Random pinning in a harmonic chain: the zero-point energy

Atoms of mass 1 on the infinite chain have one displacement x each. A site has 2 neighbours. A bond costs ½K(x_i − x_j)², with K = 1, and each site has a tether ½x². Independently, with probability 1/2, each tether has its stiffness multiplied by 4.
Bound the quantum ground-state energy per atom, e, with ħ = 1.

Bounds and ranges, including those in percent, are rounded outwards (lower ends down, upper ends up). Gaps and other percentages come from the printed bounds.

Let ξ = 1 or 4 be the factor on a tether's stiffness, so that ξ_k = ⟨ξᵏ⟩ = 5/2, 17/2, 65/2, 257/2. With D the force-constant matrix in mass-weighted coordinates, e = ½ tr √D per atom. This is 0.838804 to 0.838805 if every ξ = 1, and 1.216006 to 1.216007 if every ξ = 4. It is jointly concave in the ξ's and, as a trace norm, jointly convex in their square roots. By Jensen's inequality, the uniform crystal with ξ = 5/2 gives e ≤ 1.0470, and that with ξ = 9/4 = ⟨√ξ⟩² gives e ≥ 1.0156. Raising one ξ lowers D^(−1/2), and with it the slope of e in any other, so e is also concave in the probability. Two pure domains thus give e ≥ 1/2 × 0.838804 + 1/2 × 1.216006 ≥ 1.0274.

At most μ₀ = 1 mode per atom can have ω > 0. The moments μ_k = tr Dᵏ per atom are sums over closed walks on the atoms. Staying has the weight (2 + ξ)/m, and stepping along a bond −K/m. Using one tether j times brings a factor ξ_j:
μ₁ = 2 + ξ₁ = 9/2
μ₂ = 6 + 4ξ₁ + ξ₂ = 49/2
μ₃ = 20 + 18ξ₁ + 6ξ₂ + ξ₃ = 297/2
μ₄ = 70 + 80ξ₁ + 32ξ₂ + 4ξ₁² + 8ξ₃ + ξ₄ = 1911/2

Now 2e sums ω over the modes, and μ_k sums ω²ᵏ. By Hölder's inequality, e ≤ ½√(μ₀μ₁) ≤ 1.0607 and e ≥ ½√(μ₁³/μ₂) ≥ 0.9642. Polynomials that are nonnegative for ω ≥ 0 and have no odd power beyond ω, summed over the modes, do better:
(ω − 1.5)²(ω − 2.5)²(ω² + 8ω + 19.75) = ω⁶ − 20.75ω⁴ + 238.1875ω² − 480ω + 277.734375 ≥ 0, so 960e ≤ 277.734375μ₀ + 238.1875μ₁ − 20.75μ₂ + μ₃, or e ≤ 1.0310.
ω(ω − 2)²(ω − 2.5)²(404ω³ + 3636ω² + 11821ω + 14580) = 404ω⁸ − 8682ω⁶ + 72845.25ω⁴ − 360575ω² + 364500ω ≥ 0, so 729000e ≥ 360575μ₁ − 72845.25μ₂ + 8682μ₃ − 404μ₄, or e ≥ 1.0166.

Such polynomials with n double roots need the moments up to μ_2n, and the best roots are Gauss nodes. The moments are exact, from an expansion in the fluctuations of ξ with the listed number of terms.
n | μ_2n/μ_(2n−1) | terms | e ≥ | e ≤ | gap/upper bound | seconds from n − 1 to n
2 | 6.43 | 10 | 1.0201 | 1.0308 | 1.0% | 0.002
3 | 6.83 | 22 | 1.02759 | 1.02923 | 0.16% | 0.002
4 | 7.03 | 44 | 1.02876 | 1.02908 | 0.031% | 0.002
5 | 7.16 | 84 | 1.028998 | 1.029051 | 0.0052% | 0.003
6 | 7.25 | 155 | 1.029038 | 1.029048 | 0.00097% | 0.003
In all, 1.029038 ≤ e ≤ 1.029048.

The random mixture lies 0.158% to 0.160% above two pure domains. At other probabilities, with n = 15:
probability | μ₁ | μ₂ | e ≥ | e ≤ | excess over domains
0.1 | 3.3 | 13.7 | 0.877137 | 0.877138 | 0.069% to 0.071%
0.25 | 3.75 | 17.75 | 0.934364 | 0.934365 | 0.134% to 0.136%
0.75 | 5.25 | 31.25 | 1.122911 | 1.122912 | 0.107% to 0.108%
0.9 | 5.7 | 35.3 | 1.178857 | 1.178858 | 0.048% to 0.049%